Enclosing the natural occupation numbers of H₂BO

H₂BO is planar (yz), with B–O in that order along the twofold axis z. It has B–H = 1.23 Å, B–O = 1.28 Å and ∠HBO = 121°. Ĥ is the Coulomb Hamiltonian of 9 electrons (6 more are frozen) in 9 orbitals: 4a₁² 5a₁² 1b₁² 1b₂² 2b₂¹ of Hartree–Fock (ROHF) in cc-pVDZ, and the 4 virtual combinations closest to the STO-3G space. Its rounded integrals define a finite-basis problem, not the continuum one. Energies are in mEh, with totals counted from E(ROHF) = −100.700 Eh. The spin-averaged Fock levels are 4a₁ −717 (63% on O), 5a₁ −597, 1b₁ −575 (86% on O), 1b₂ −534 (49% on H), 2b₂ −250 (91% on O), 2b₁ 261 (86% on B), 6a₁ 591 (52% on B), 3b₂ 700 (54% on B) and 7a₁ 773 (69% on B). Percentages are uncertified weights of orbitals on sets of like atoms and, below, of vectors in excitations i → a of the ROHF determinant (only the largest are listed).

ψ is the lowest of 2252 ²B₂ states (in C₂v), and n₁ ≥ … ≥ n₉ are the eigenvalues of its spin-summed one-electron density matrix. Given sharp floors L under its energy and β under the next level, bound them from the energies E and occupations of trial states φ: configuration interaction truncated by excitation rank. Bounds are rounded outwards. Widths are taken from the printed bounds; other table entries, intermediate steps and diagnostics use unrounded values.

As an exception, sums of occupations come from their rounded bounds. The margin (±) from Weyl's inequality is rounded up.

The second ²B₂ level (69% 1b₂ → 2b₂), rounded down, is β = 122. A verified Cholesky factorization of Ĥ − β plus a rank-one term proves that only ψ lies below it (this step needs the whole matrix, and is not timed below). A converged Temple bound gives L ≈ −67.662. By Eckart, the angle between φ and ψ has sin²θ ≤ (E − L)/(β − L). Half of any orbital's occupation is a probability, sin²α, and no measurement separates two states by more than their angle, so α moves by at most θ. By min–max this holds for each n_k.

CISDT lies 1.7778 above L, so θ ≤ arcsin √(1.7778/189.662) ≈ 0.09697. Its n₆ = 0.0325 has α = 0.1278, so ψ's lies between 2 sin²(0.1278 − θ) and 2 sin²(0.1278 + θ), in [0.001, 0.100]. Its n₄ = 1.9651 has α = 1.4383, so ψ's lies between 2 sin²(1.4383 − θ) and 2 sin²(1.4383 + θ), in [1.896, 1.998]. Weyl's inequality with the trace distance gives only n₆ = 0.0325 ± 0.194, which does not even prove it positive. The last column divides by the uncertified true n₆ = 0.0355.
φ | dimension | ms to find φ | E − L | θ ≤ | true θ (uncertified) | n₄ of φ | of ψ | n₆ of φ | of ψ | width/n₆
ROHF | 1 | <0.1 | 67.7 | 0.641 | 0.30 | 2 | [1.286, 2] | 0 | [0, 0.714] | 20
CIS | 15 | 0.3 | 64.1 | 0.621 | 0.27 | 1.9963 | [1.242, 2] | 0.0037 | [0, 0.758] | 21
CISD | 129 | 2 | 4.85 | 0.161 | 0.067 | 1.9689 | [1.841, 2] | 0.0261 | [0, 0.148] | 4.2
CISDT | 553 | 40 | 1.78 | 0.0970 | 0.029 | 1.9651 | [1.896, 1.998] | 0.0325 | [0.001, 0.100] | 2.8
CISDTQ | 1317 | 490 | 0.109 | 0.0240 | 0.0057 | 1.9624 | [1.948, 1.975] | 0.0351 | [0.023, 0.049] | 0.73
CISDTQ5 | 1951 | 1800 | 0.00999 | 0.00726 | 0.0015 | 1.9621 | [1.9580, 1.9660] | 0.0354 | [0.0317, 0.0394] | 0.22
CISDTQ56 | 2205 | 2400 | 0.000619 | 0.00181 | 0.00034 | 1.9621 | [1.9611, 1.9631] | 0.0355 | [0.0345, 0.0365] | 0.056

With CISDTQ56's θ ≤ 0.00181:
occupation | φ's natural orbital | in φ | α | in ψ
n₁ | 87% 4a₁ | 1.9897 | 1.4991 | [1.9892, 1.9903]
n₂ | 87% 5a₁ | 1.9756 | 1.4601 | [1.9747, 1.9764]
n₃ | 100% 1b₁ | 1.9669 | 1.4419 | [1.9660, 1.9679]
n₄ | 97% 1b₂ | 1.9621 | 1.4327 | [1.9611, 1.9631]
n₅ | 97% 2b₂ | 1.0150 | 0.7929 | [1.0114, 1.0187]
n₆ | 100% 2b₁ | 0.0355 | 0.1335 | [0.0345, 0.0365]
n₇ | 100% 6a₁ | 0.0226 | 0.1064 | [0.0217, 0.0234]
n₈ | 100% 3b₂ | 0.0207 | 0.1019 | [0.0199, 0.0215]
n₉ | 100% 7a₁ | 0.0119 | 0.0773 | [0.0113, 0.0125]

The weak occupations, from n₆ on, add up to [0.0874, 0.0939], while 9 less the others gives [0.083, 0.098]. Between 0.02 and 1.98, a common rule for choosing active orbitals, lie n₂ to n₇, and n₈ remains undecided. Lowering L by 0.1 would widen n₆ to [0.024, 0.049], by 1 to [0.007, 0.084] and by 10 to [0, 0.248].

Varying B–O, with new orbitals, CISDTQ56 gives:
B–O | E − L | β − L | θ ≤ | n₄ of φ | of ψ | n₆ of φ | of ψ
1.10 Å | 0.000337 | 216 | 0.00125 | 1.9633 (1b₂) | [1.9626, 1.9640] | 0.0360 (2b₁) | [0.0353, 0.0367]
1.28 Å | 0.000619 | 190 | 0.00181 | 1.9621 (1b₂) | [1.9611, 1.9631] | 0.0355 (2b₁) | [0.0345, 0.0365]
1.50 Å | 0.000693 | 192 | 0.00191 | 1.9689 (1b₂) | [1.9679, 1.9699] | 0.0293 (2b₁) | [0.0283, 0.0303]
1.70 Å | 0.000600 | 203 | 0.00172 | 1.9616 (5a₁) | [1.9606, 1.9626] | 0.0413 (6a₁) | [0.0403, 0.0424]
2.00 Å | 0.000481 | 198 | 0.00156 | 1.9181 (5a₁) | [1.9168, 1.9194] | 0.0851 (6a₁) | [0.0838, 0.0864]

So n₆ is lower at 1.50 Å than at any other value shown.